A one-dimensional cluster A₃B₂ with contact forces

The real line holds three bosons A of mass 9 and two bosons B of mass 5. H = Σpᵢ²/2mᵢ + Σgᵢⱼδ(xᵢ − xⱼ) over ten pairs (ħ = 1), where g(AA) = −2, g(AB) = −1 and g(BB) = 0. Is A₃B₂ stable, and where is the bottom E of its spectrum?

Decimal bounds, including those on the margin of stability, are rounded outwards (lower ones down, upper ones up). Percentages come from the printed bounds.

A pair of reduced mass μ has the cusp exp(−κ|x|), with κ = −μg: κ(AA) = 2 × 9/2 = 9, κ(AB) = 1 × 45/14 = 45/14 and κ(BB) = 0 × 5/2 = 0. So A₂ is bound at −½ × 9 × 2 = −9 and AB is bound at −½ × 45/14 × 1 = −45/28.

Hall–Post: the internal kinetic energy is the sum of the pairs' relative ones with weights (mᵢ + mⱼ)/37, and each weight divides that pair's energy. That gives E ≥ −3 × 9/(18/37) − 6 × (45/28)/(14/37) = −15873/196 ≥ −80.9847.

Barta: E is at least the least Hψ/ψ of any positive ψ. The product ψ of the ten cusps cancels every δ, and decays in each gap at the rate a = Σκ of the pairs spanning it. With vᵢ = −∂ᵢ ln ψ/mᵢ, the six orderings up to reflection have
ordering | a | v | Hψ/ψ = −Σ½mv² | probability, rounded to sum to 1
AAABB | 171/7, 216/7, 135/7, 135/14 | −19/7, −5/7, 9/7, 27/14, 27/14 | −3249/98 − 225/98 − 729/98 − 3645/392 − 3645/392 = −12051/196 | 0.2569
AABAB | 171/7, 216/7, 387/14, 135/14 | −19/7, −5/7, 9/14, 2, 27/14 | −3249/98 − 225/98 − 405/392 − 18 − 3645/392 = −12501/196 | 0.1792
AABBA | 171/7, 216/7, 387/14, 171/7 | −19/7, −5/7, 9/14, 9/14, 19/7 | −3249/98 − 225/98 − 405/392 − 405/392 − 3249/98 = −13851/196 | 0.0708
ABAAB | 171/7, 387/14, 387/14, 135/14 | −19/7, −9/14, 0, 2, 27/14 | −3249/98 − 405/392 − 18 − 3645/392 = −12051/196 | 0.2001
ABABA | 171/7, 387/14, 387/14, 171/7 | −19/7, −9/14, 0, 9/14, 19/7 | −3249/98 − 405/392 − 405/392 − 3249/98 = −13401/196 | 0.0395
BAAAB | 135/14, 387/14, 387/14, 135/14 | −27/14, −2, 0, 2, 27/14 | −3645/392 − 18 − 18 − 3645/392 = −10701/196 | 0.2535
The least value, in AABBA, proves E ≥ −13851/196 ≥ −70.6684. The probabilities go as 1/Πa, halved for ABABA and BAAAB with no separate mirror image, and averaging with their unrounded values gives E ≤ −61.0723.

The v need not be a gradient. Squaring ∂ᵢ + mᵢvᵢ proves E ≥ −max Σ½mv² whenever the separation speeds of two neighbours, before and after their exchange, add up to at least −2g: 4 for AA, 2 for AB and 0 for BB. The optimum rounds to this, with v reversed and negated in mirror images.
ordering | v | Σ½mv²
AAABB | −2.71, −0.71, 1.29, 1.93, 1.93 | 61.42985
AABAB | −2.66, −0.66, 0.52, 1.88, 2.07 | 61.09345
AABBA | −2.6, −0.6, 0.65, 0.65, 2.46 | 61.3847
ABAAB | −2.62, −0.87, −0.05, 1.95, 2.15 | 61.4608
ABABA | −2.55, −0.75, 0, 0.75, 2.55 | 61.335
BAAAB | −2.25, −2, 0, 2, 2.25 | 61.3125
In AAABB, for instance, AA has 2 × 2 = 4, AB has 0.64 + 1.36 = 2 with AABAB and BB has 2 × 0 = 0. Hence E ≥ −61.4608.

For an upper bound, let the rate in a gap depend freely on the two groups that it separates: a = 24 for A–A₂B₂, 10.5 for B–A₃B, 30.6 for A₂–AB₂, 28 for AB–A₂B and 19.7 for B₂–A₃.
ordering | probability, rounded to sum to 1 | v | Σ½mv² | contacts Σga
AAABB | 0.2613 | −8/3, −11/15, 109/90, 1.84, 2.1 | 60.51 | −48 − 61.2 − 19.7 = −128.9
AABAB | 0.1838 | −8/3, −11/15, 0.52, 35/18, 2.1 | 63.13 | −48 − 30.6 − 28 − 10.5 = −117.1
AABBA | 0.0804 | −8/3, −11/15, 0.52, 0.8, 8/3 | 68.70 | −48 − 30.6 − 24 = −102.6
ABAAB | 0.2009 | −8/3, −0.8, 0, 35/18, 2.1 | 61.64 | −24 − 28 − 56 − 10.5 = −118.5
ABABA | 0.0440 | −8/3, −0.8, 0, 0.8, 8/3 | 67.20 | −24 − 28 − 28 − 24 = −104
BAAAB | 0.2296 | −2.1, −35/18, 0, 35/18, 2.1 | 56.08 | −10.5 − 56 − 56 − 10.5 = −133
The unrounded entries give E ≤ −61.2192, and sums of 3, 8 and 24 such functions, with identical particles told apart and then symmetrized, give −61.2345, −61.2601 and −61.2635 (3.3 s).

Against E ≤ −61.2635, relative gaps are 32% for Hall–Post, 15% for Barta and 0.12% for the unrounded v, whose bound is −61.3398 (20 ms). Uncertified, the optimum's multipliers (and the trial state) give probability 0.266 (0.263) to AAABB, 0.210 (0.222) to BAAAB and 0.201 (0.201) to ABAAB, the trial state's three likeliest orderings, while ⟨δ⟩ is 13.08 (13.05) for AA, 7.36 (7.37) for AB and 4.79 (4.91) for BB.

The same bound on the fragments gives thresholds of at least −48.5105 for B + A₃B, −36 for B₂ + A₃, at least −20.7702 for A + A₂B₂, at least −16.3858 for AB + A₂B and at least −12.3239 for A₂ + AB₂. So A₃B₂ is stable, by at least 12.7530, or about 21% of |E|.